Two-electron density-matrix bounds for HAlOH, (7e, 7o)

The model geometry is planar Cs, with these bond lengths in Å: Al–O 1.71; O–H1 0.96; Al–H2 1.61. Angles: H1–O–Al 125°, H2–Al–O 115°. Dihedral: H1–O–Al–H2 180°. H is the Coulomb Hamiltonian of 7 electrons in the 7 natural orbitals of a ²A′ CASSCF/cc-pVDZ solution, with 8 inner orbitals (7 a′, 1 a″) kept full. This finite model is defined by its integrals in double precision, and its lower bounds say nothing about the continuum.

Orbitals (Cs labels; main atomic weights; outer means beyond the valence shells):
1 (a′): σ(Al–O); O 2p 80%, Al 3p 8%
2 (a′): σ(O–H1); O 2p 64%, H1 1s 29%
3 (a″): O 2pπ
4 (a′): on Al; Al 3p 49%, Al 3s 39%
5 (a′): σ*(O–H1); H1 1s 54%, O 2p 20%, non-valence 15%
6 (a″), 7 (a′): partly outer O p

The determinant Φ with occupations |2221000⟩ and unpaired spins up lies at −317.9540 hartree. E is H's lowest doublet eigenvalue, in millihartree (mEh) from there, and −E will be called the correlation energy. How closely does each positivity condition bound E, and what does it forbid?

Energy bounds are rounded outwards (lower ones down, upper ones up). The gaps and percentages that follow come from the printed numbers, and are rounded down where marked ≥.

⟨H⟩ is linear in the one- and two-electron density matrices (the moments), so its minimum under conditions that every state obeys is a lower bound, here certified in interval arithmetic. The minimizing moments are called the optimum. With annihilators a, occupations n = a†a and their total N, ⟨B†B⟩ ≥ 0 for any linear combination B of monomials aa (D), a†a† (Q) or a†a (G). For aaa (T1) or a†aa (T2), the three-electron terms cancel in ⟨B†B + BB†⟩ ≥ 0. With S_z = S = 1/2, the sum rules are ⟨X(N↑ − 4)⟩ = ⟨X(N↓ − 3)⟩ = ⟨XS₊⟩ = 0 for X = 1 or a†a. They fix 6 ↑↑, 12 ↑↓ and 3 ↓↓ electron pairs, and 3, 12 and 6 hole pairs. The 923 distinct moments fill blocks of these sizes.
operators | A′ | A″
D, Q, ΔS_z = 0 | 29 | 20
D, Q, ΔS_z = ±1 | 11 | 10
G, ΔS_z = 0 | 58 | 40
G, ΔS_z = ±1 | 29 | 20
T1, ΔS_z = ±1/2 | 75 | 72
T1, ΔS_z = ±3/2 | 15 | 20
T2, ΔS_z = ±1/2 | 260 | 230
T2, ΔS_z = ±3/2 | 75 | 72

H couples Φ by V = 235 mEh to a function with occupations |1211011⟩ that lies Δ = 2319 above it, so those two alone reach about Δ/2 − √(V² + Δ²/4) = −24. Full CI (404 ²A′ functions) gives a state Ψ with the leading weights |2221000⟩ 0.966, |1211011⟩ 0.0062, |2021200⟩ 0.0061, |2111110⟩ 0.0051, |2201020⟩ 0.0048, |1121101⟩ 0.0040 and occupations 1.978, 1.977, 1.976, 1.001, 0.024, 0.023, 0.020. Ψ proves E ≤ −93.290 and is numerically exact, so a lower bound's gap to that is its own slack. Among cheaper upper bounds, CISD (89 functions) gives −89.8, CISDT (239 functions) gives −89.9 and CISDTQ (361 functions) gives −93.254, with excitations counted by orbital occupations.

In the ladder, Pauli caps each spin orbital at one electron. An eigenvalue is the least value of a condition's mean square over B with coefficients of norm 1, and the last column has those below −10⁻⁵ of the next two conditions, at each optimum.
conditions | E ≥ | gap | gap over −E | seconds | eigenvalues
D | −2459 | 2365.71 | 2536% | 0.5 | Q −2.5, G −8.8
D+Pauli | −1852 | 1758.71 | 1885% | 0.4 | Q −1.0, G −3.5
DQ | −552 | 458.71 | 492% | 0.5 | G −0.89, T1 −0.19
DG | −98.99 | 5.70 | 6.1% | 0.8 | Q −0.017, T1 −0.017
DQG | −95.94 | 2.65 | 2.8% | 0.9 | T1 −0.0021, T2 −0.0026
DQG+T1 | −94.750 | 1.460 | 1.6% | 1.5 | T2 −0.00056
DQG+T2 | −93.506 | 0.216 | 0.23% | 8.7 | –
DQG+T1+T2 | −93.506 | 0.216 | 0.23% | 9.6 | –

D alone lets orbital 4 [on Al] hold 2.86 electrons, and Pauli closes 26% of the D gap.

The D+Pauli optimum violates Q, for example on orbital 2 [σ(O–H1)]. For B = a†₂↑a†₂↓, B†B = (1−n₂↑)(1−n₂↓) = 1 − n₂↑ − n₂↓ + n₂↑n₂↓ has the mean 0.007 in Ψ, but −0.886 in that optimum. In all, Q closes 74% of the D+Pauli gap. Imposing this inequality alone gives E ≥ −1770, or 6.3% of the gain from Q.

The DQ optimum violates G, for example on orbitals 1 [σ(Al–O)], 3 [O 2pπ] and 6, 7 [partly outer O p]. Take B₁ = a†₆↑a₃↑, B₂ = a†₃↓a₆↓ and B₃ = a†₁↑a₇↑.
rounded mean of | Ψ | DQ
B₁†B₁ = n₃↑(1−n₆↑) = n₃↑ − n₃↑n₆↑ | 0.988 | 0.916
B₂†B₂ = (1−n₃↓)n₆↓ = n₆↓ − n₃↓n₆↓ | 0.011 | 0.077
B₃†B₃ = (1−n₁↑)n₇↑ = n₇↑ − n₁↑n₇↑ | 0.009 | 0.074
B₁†B₂ = a†₃↑a₆↑a†₃↓a₆↓ = a†₃↑a†₃↓a₆↓a₆↑ | −0.070 | −0.278
B₁†B₃ = a†₃↑a₆↑a†₁↑a₇↑ = −a†₁↑a†₃↑a₇↑a₆↑ | −0.032 | −0.263
B₂†B₃ = a†₆↓a₃↓a†₁↑a₇↑ = −a†₁↑a†₆↓a₇↑a₃↓ | 0.007 | 0.001
For B = B₁ + 2B₂ + 2B₃, the last column gives ⟨B†B⟩ = 0.916 + 4×0.077 + 4×0.074 − 4×0.278 − 4×0.263 + 8×0.001 = −0.636, against 0.716 in Ψ. In all, G closes 99.4% of the DQ gap. Imposing this 3×3 block alone gives E ≥ −543, or 2.0% of the gain from G. All of G on these 4 orbitals gives E ≥ −468, or 18% of that gain.

The DG optimum violates Q, for example on orbitals 2 [σ(O–H1)] and 5 [σ*(O–H1)]. Take B₁ = a†₅↑a†₅↓ and B₂ = a†₂↑a†₂↓.
rounded mean of | Ψ | DG
B₁†B₁ = (1−n₅↑)(1−n₅↓) = 1 − n₅↑ − n₅↓ + n₅↑n₅↓ | 0.9831 | 0.9843
B₂†B₂ = (1−n₂↑)(1−n₂↓) = 1 − n₂↑ − n₂↓ + n₂↑n₂↓ | 0.0066 | 0.0063
B₁†B₂ = a₅↓a₅↑a†₂↑a†₂↓ = a†₂↑a†₂↓a₅↓a₅↑ | −0.0792 | −0.0884
In the last column the cross term's size exceeds the Cauchy–Schwarz limit √(0.9843×0.0063) = 0.0787. For B = B₁ + 9B₂, ⟨B†B⟩ = 0.9843 + 81×0.0063 − 18×0.0884 = −0.0966, against 0.0921 in Ψ. In all, Q closes 54% of the DG gap. Imposing this 2×2 block alone gives E ≥ −98.79, or 6.6% of the gain from Q. All of Q on these 2 orbitals gives E ≥ −98.79, or 6.6% of that gain.

The DQG optimum violates T1, for example on orbitals 2 [σ(O–H1)], 3 [O 2pπ], 5 [σ*(O–H1)] and 6 [partly outer O p]. Take B₁ = a₆↑a₂↓a₂↑ and B₂ = a₅↑a₃↑a₂↓ (braces are anticommutators).
rounded mean of | Ψ | DQG
{B₁†, B₁} = n₂↑n₂↓n₆↑ + (1−n₂↑)(1−n₂↓)(1−n₆↑) = 1 − n₂↑ − n₂↓ − n₆↑ + n₂↑n₂↓ + n₂↑n₆↑ + n₂↓n₆↑ | 0.0151 | 0.0165
{B₂†, B₂} = n₂↓n₃↑n₅↑ + (1−n₂↓)(1−n₃↑)(1−n₅↑) | 0.0058 | 0.0046
{B₁†, B₂} = −[n₂↓ + (1−n₂↓)]a†₂↑a†₆↑a₅↑a₃↑ = −a†₂↑a†₆↑a₅↑a₃↑ | 0.0089 | 0.0093
In the last column the cross term's size exceeds the Cauchy–Schwarz limit √(0.0165×0.0046) = 0.0087. For B = B₁ − 2B₂, ⟨B†B + BB†⟩ = 0.0165 + 4×0.0046 − 4×0.0093 = −0.0023, against 0.0027 in Ψ. In all, T1 closes 45% of the DQG gap. Imposing this 2×2 block alone gains next to nothing. All of T1 on these 4 orbitals gives E ≥ −95.71, or 19% of the gain from T1.

The DQG optimum violates T2, for example on orbitals 2 [σ(O–H1)], 3 [O 2pπ], 5 [σ*(O–H1)] and 6 [partly outer O p]. Take B₁ = a†₃↓a₂↓a₂↑ and B₂ = a†₆↓a₅↓a₂↑.
rounded mean of | Ψ | DQG
{B₁†, B₁} = n₂↑n₂↓(1−n₃↓) + (1−n₂↑)(1−n₂↓)n₃↓ = n₃↓ + n₂↑n₂↓ − n₂↑n₃↓ − n₂↓n₃↓ | 0.0151 | 0.0162
{B₂†, B₂} = n₂↑n₅↓(1−n₆↓) + (1−n₂↑)(1−n₅↓)n₆↓ | 0.0058 | 0.0043
{B₁†, B₂} = [n₂↑ + (1−n₂↑)]a†₂↓a†₆↓a₅↓a₃↓ = a†₂↓a†₆↓a₅↓a₃↓ | −0.0088 | −0.0091
In the last column the cross term's size exceeds the Cauchy–Schwarz limit √(0.0162×0.0043) = 0.0083. For B = B₁ + 2B₂, ⟨B†B + BB†⟩ = 0.0162 + 4×0.0043 − 4×0.0091 = −0.0030, against 0.0031 in Ψ. In all, T2 closes 92% of the DQG gap. Imposing this 2×2 block alone gains next to nothing. All of T2 on these 4 orbitals gives E ≥ −95.63, or 13% of the gain from T2.

The DQG+T1 optimum violates T2, for example on orbitals 1 [σ(Al–O)], 2 [σ(O–H1)], 3 [O 2pπ], 5 [σ*(O–H1)] and 6, 7 [partly outer O p]. Take B₁ = a†₅↑a₆↓a₂↓, B₂ = a†₇↑a₆↓a₁↓, B₃ = a†₁↑a₃↓a₁↓ and B₄ = a†₂↑a₃↓a₂↓, with {B₁†, B₃} = {B₂†, B₄} = 0.
rounded mean of | Ψ | DQG+T1
{B₁†, B₁} = n₂↓(1−n₅↑)n₆↓ + (1−n₂↓)n₅↑(1−n₆↓) = n₅↑ − n₂↓n₅↑ + n₂↓n₆↓ − n₅↑n₆↓ | 0.015056 | 0.015430
{B₂†, B₂} = n₁↓n₆↓(1−n₇↑) + (1−n₁↓)(1−n₆↓)n₇↑ | 0.012261 | 0.013068
{B₃†, B₃} = (1−n₁↑)n₁↓n₃↓ + n₁↑(1−n₁↓)(1−n₃↓) | 0.004486 | 0.004475
{B₄†, B₄} = (1−n₂↑)n₂↓n₃↓ + n₂↑(1−n₂↓)(1−n₃↓) | 0.004043 | 0.003910
{B₁†, B₂} = −[n₆↓ + (1−n₆↓)]a†₂↓a†₇↑a₅↑a₁↓ = −a†₂↓a†₇↑a₅↑a₁↓ | 0.002018 | 0.002281
{B₁†, B₄} = [n₂↓ + (1−n₂↓)]a†₂↑a†₆↓a₅↑a₃↓ = a†₂↑a†₆↓a₅↑a₃↓ | −0.006836 | −0.007146
{B₂†, B₃} = [n₁↓ + (1−n₁↓)]a†₁↑a†₆↓a₇↑a₃↓ = a†₁↑a†₆↓a₇↑a₃↓ | −0.006578 | −0.006954
{B₃†, B₄} = [n₃↓ + (1−n₃↓)]a†₁↓a†₂↑a₂↓a₁↑ = a†₁↓a†₂↑a₂↓a₁↑ | −0.000991 | −0.001207
For B = 3B₁ + 3B₂ + 7B₃ + 8B₄, the last column gives ⟨B†B + BB†⟩ = 9×0.015430 + 9×0.013068 + 49×0.004475 + 64×0.003910 + 18×0.002281 − 48×0.007146 − 42×0.006954 − 112×0.001207 = −0.003205, against 0.045347 in Ψ. In all, T2 closes 85% of the DQG+T1 gap. Imposing this 4×4 block alone gains next to nothing. All of T2 on these 6 orbitals gives E ≥ −94.645, or 8.4% of the gain from T2.

The optima's moments, here and above, are uncertified. In this selection, n with no arrow counts both spins, and S is an orbital's spin.
rounded mean of | Ψ | DQG+T1+T2 | DQG+T1 | DQG | DQ
n₁ | 1.978 | 1.978 | 1.977 | 1.977 | 1.835
n₂ | 1.977 | 1.977 | 1.976 | 1.975 | 1.841
n₃ | 1.976 | 1.976 | 1.975 | 1.975 | 1.831
n₄ | 1.001 | 1.001 | 1.001 | 1.002 | 1.030
n₅ | 0.024 | 0.024 | 0.025 | 0.025 | 0.161
n₆ | 0.023 | 0.023 | 0.024 | 0.025 | 0.161
n₇ | 0.020 | 0.020 | 0.021 | 0.021 | 0.142
a†₅↑a†₅↓a₂↓a₂↑ | −0.079 | −0.079 | −0.081 | −0.088 | −0.247
a†₆↑a†₆↓a₃↓a₃↑ | −0.070 | −0.071 | −0.072 | −0.073 | −0.278
a†₇↑a†₇↓a₁↓a₁↑ | −0.060 | −0.060 | −0.062 | −0.063 | −0.217
S₃·S₆ | −0.009 | −0.008 | −0.009 | −0.009 | 0.001
S₁·S₇ | −0.007 | −0.007 | −0.007 | −0.007 | 0.000

So −93.506 ≤ E ≤ −93.290. CISD provably holds at least 89.8/95.94 ≥ 93.6% of the correlation energy by DQG, and 89.8/93.506 ≥ 96.0% by DQG+T1+T2.